Choosing moments to bound the energy of a C₁₁H₁₁ cation with one heptagon in the extended Hubbard model

The neutral parent is C₁₁H₁₁, with the SMILES [CH2]C1=CC(=C)C=C(C=C)C=C1. Its 11 carbons, numbered in that order, have one π orbital each, and the 11 bonds are 1–2–3–4–5, 6–7–8–9, 10–11, 2–11, 4–6 and 7–10. The Hamiltonian is H = −t Σ hᵢⱼ + U Σ nᵢ↑nᵢ↓ + V Σ (nᵢ − 1)(nⱼ − 1), where hᵢⱼ = Σσ (c†ᵢσ cⱼσ + h.c.) hops along a bond. Here t = 1, U = 8 and V = 1 on the bonds, so energies are in units of t.

E₀ is the lowest energy of this finite lattice model with 10 π electrons. Which of 11 families of constraints raise a lower bound on it most cheaply?

Bounds are rounded outwards (lower ones down, upper ones up), and in the table of candidates, shares between 1.5% and 2% are rounded down. Unless stated otherwise, gaps and percentages come from the printed numbers.

The Hückel levels are −2.228, −1.702, −1.514, −0.881, −0.316, 0, 0.426, 0.806, 1.297, 2.023 and 2.089, so 10 free electrons close a shell below a gap of 0.316, at a total of −13.28. With the interaction, the best determinant found, with Sᶻ = 1, gives E₀ ≤ −4.119, and a Lanczos vector of spin 1 over 213,444 determinants gives E₀ ≤ −5.603. Their difference, 1.484, serves as the correlation energy.

A ground state makes the matrix ⟨A†B⟩ positive semidefinite for A, B in any list of operators, and has ⟨A†(Σnᵢ − 10)⟩ = 0, so the least ⟨H⟩ under these conditions is a lower bound. The first list has 1, cᵢσ, nᵢ, nᵢ↑nᵢ↓, cᵢ↑cᵢ↓, the spins Sᵢ and their adjoints. Averaging over spin rotations leaves 407 unknown moments, and the bound is −13.826. No state has the optimal moments found. They make atom 8 empty, single and double with probabilities p₀ = 0.048, p₁ = 0.952 and p₂ = 0.000, for which Cauchy–Schwarz limits √(⟨h₇₈⟩² + ⟨h₈₉⟩²) to √(8p₁)(√p₀ + √p₂) = 0.60, yet they have √(0.865² + 1.768²) = 1.97.

At atom 2 the equations of motion are
  [c₂↑, H] = −c₁↑ − c₃↑ − c₁₁↑ + 8n₂↓c₂↑ + φc₂↑,
  [n₂↓c₂↑, H] = 8n₂↓c₂↑ + φn₂↓c₂↑ − (n₂↓c₁↑ − S⁻₂c₁↓ + c†₁↓c₂↑c₂↓) − (n₂↓c₃↑ − S⁻₂c₃↓ + c†₃↓c₂↑c₂↓) − (n₂↓c₁₁↑ − S⁻₂c₁₁↓ + c†₁₁↓c₂↑c₂↓),
where φ = (n₁ − 1) + (n₃ − 1) + (n₁₁ − 1) is the potential of the other atoms.
They suggest some of these 11 candidates, each taken together with adjoints, spin-rotated images and i ↔ j:
- Hubbard operators: nᵢ↓cᵢ↑ on the 11 atoms
- spin-flip hops: c†ᵢ↑cⱼ↓ on the 11 bonds
- triplet pairs: cᵢ↑cⱼ↑ on the 11 bonds
- spin-dressed electrons: Sᶻᵢcⱼ↑ + S⁻ᵢcⱼ↓ on the 11 bonds
- pair-dressed holes: c†ⱼ↓cᵢ↑cᵢ↓ on the 11 bonds
- spin-3/2 operators: S⁺ᵢcⱼ↓ on the 11 bonds
- exchange operators: Sᵢ·Sⱼ on the 11 bonds
- distant charge dressings: nᵢcₖ↑ on the 14 pairs i, k two bonds apart
- distant pair dressings: c†ₖ↓cᵢ↑cᵢ↓ on the 14 pairs i, k two bonds apart
- two-site density matrices: ρ ⪰ 0 on the 11 bonds
- three-site density matrices: ρ ⪰ 0 on the 14 connected triples

Each round tries every candidate left. The table gives the share of the remaining gap that it closes, and in brackets the moments that it adds. Of those that close at least 2% and a third of the round's largest share, the best per added moment is kept. A row ends when its family is kept, and too large means over 3500 moments. Nothing tried in round 6 reaches 2%, so we stop there. Figures for sets whose bounds aren't printed use unrounded values.

candidate | round 1 | round 2 | round 3 | round 4 | round 5 | round 6
Hubbard operators | 67% (165) | 66% (132)
spin-flip hops | 3% (231) | 23% (209) | 1% (209) | 3% (181) | 0% (153) | 0% (153)
triplet pairs | 0% (55) | <0.1% (55) | 0% (55) | 0% (55) | 0% (41) | 0% (41)
spin-dressed electrons | 0% (437) | 35% (404) | 28% (602)
pair-dressed holes | 41% (412) | 20% (390) | 1.7% (588) | 8% (930) | 7% (776)
spin-3/2 operators | 0% (284) | 7% (262) | 0% (262) | 10% (164) | 0% (164) | 0% (164)
exchange operators | 0% (253) | 0% (253) | 0% (253) | 0% (253) | 0% (183) | 0% (183)
distant charge dressings | 2% (626) | 0% (626) | 1.7% (818) | 1% (1339) | 3% (1227) | too large
distant pair dressings | 1% (592) | 5% (592) | 0.2% (816) | 3% (1279) | 1.8% (1195) | too large
two-site density matrices | 44% (33)
three-site density matrices | 80% (1027) | 63% (994) | 40% (952) | 51% (798)

round | added | moments | largest block | seconds for the kept set | E₀ ≥ | gap/correlation energy
1 | two-site density matrices | 440 | 22 | 0.5 | −10.195 | 309%
2 | Hubbard operators | 572 | 22 | 0.6 | −7.174 | 106%
3 | spin-dressed electrons | 1174 | 44 | 1.7 | −6.741 | 77%
4 | three-site density matrices | 1972 | 44 | 7.0 | −6.157 | 37%
5 | pair-dressed holes | 2748 | 66 | 16 | −6.120 | 35%

The spin-dressed electrons work together with the two-site density matrices: they raise the bound by under 0.001 in round 1, but by 1.617 in round 2. Once the Hubbard operators are in, the gain from three-site density matrices falls from 2.914 to 0.622. Leaving one family out of the final set multiplies its gap by 1.00 (two-site density matrices), 1.64 (Hubbard operators), 1.66 (spin-dressed electrons), 2.0 (three-site density matrices) and 1.07 (pair-dressed holes).

Here are some uncertified moments of the optima found, beside the trial state's. Some spin correlations are left out.

moment | round 1 | round 2 | round 5 | trial state
⟨n₁⟩ | 0.887 | 0.944 | 0.952 | 0.965
⟨n₂⟩ | 0.957 | 0.890 | 0.888 | 0.894
⟨n₃⟩ | 0.865 | 0.896 | 0.877 | 0.908
⟨n₄⟩ | 0.960 | 0.886 | 0.881 | 0.882
⟨n₅⟩ | 0.876 | 0.926 | 0.952 | 0.961
⟨n₆⟩ | 0.872 | 0.892 | 0.873 | 0.870
⟨n₇⟩ | 0.936 | 0.879 | 0.873 | 0.837
⟨n₁↑n₁↓⟩ | 0.009 | 0.021 | 0.018 | 0.016
⟨n₂↑n₂↓⟩ | 0.062 | 0.068 | 0.059 | 0.053
⟨n₃↑n₃↓⟩ | 0.018 | 0.045 | 0.040 | 0.039
⟨n₄↑n₄↓⟩ | 0.069 | 0.068 | 0.059 | 0.053
⟨n₅↑n₅↓⟩ | 0.010 | 0.021 | 0.018 | 0.014
⟨n₆↑n₆↓⟩ | 0.017 | 0.044 | 0.041 | 0.038
⟨n₇↑n₇↓⟩ | 0.043 | 0.069 | 0.057 | 0.048
⟨h₁₂⟩ | 1.002 | 0.922 | 0.730 | 0.630
⟨h₂₃⟩ | 1.105 | 0.907 | 0.856 | 0.782
⟨h₂,₁₁⟩ | 1.272 | 0.879 | 0.799 | 0.737
⟨h₃₄⟩ | 1.136 | 0.899 | 0.857 | 0.763
⟨h₄₅⟩ | 1.050 | 0.926 | 0.713 | 0.615
⟨h₄₆⟩ | 1.132 | 0.899 | 0.843 | 0.808
⟨h₆₇⟩ | 1.021 | 0.922 | 0.906 | 0.851
⟨S₁·S₂⟩ | – | – | −0.305 | −0.260
⟨S₂·S₃⟩ | – | – | −0.254 | −0.288
⟨S₂·S₁₁⟩ | – | – | −0.231 | −0.228
⟨S₃·S₄⟩ | – | – | −0.249 | −0.262
⟨S₄·S₅⟩ | – | – | −0.286 | −0.238
⟨S₄·S₆⟩ | – | – | −0.241 | −0.260

With the multipliers checked in interval arithmetic, the families kept give −6.120 ≤ E₀ ≤ −5.603. For other values of V, here is the bracket with the first list and Hubbard operators, and the share of it that one more family closes.

V | 0 | 2 | 4 | 8
E₀ ≤ | −5.202 | −6.159 | −8.583 | −35.996
E₀ ≥ | −6.920 | −10.124 | −16.213 | −45.824
spin-flip hops | 0% | 0% | 0% | 1%
triplet pairs | 0% | 0% | 0% | 2%
spin-dressed electrons | 50% | 17% | 4% | 3%
pair-dressed holes | 2% | 1% | 1% | 3%
spin-3/2 operators | 0% | 0% | 0% | 0%
exchange operators | 0% | 0% | 0% | 0%
distant charge dressings | 6% | 35% | 50% | 43%
distant pair dressings | 3% | 10% | 7% | 11%
two-site density matrices | 26% | 35% | 15% | 20%
three-site density matrices | 55% | 65% | 48% | 66%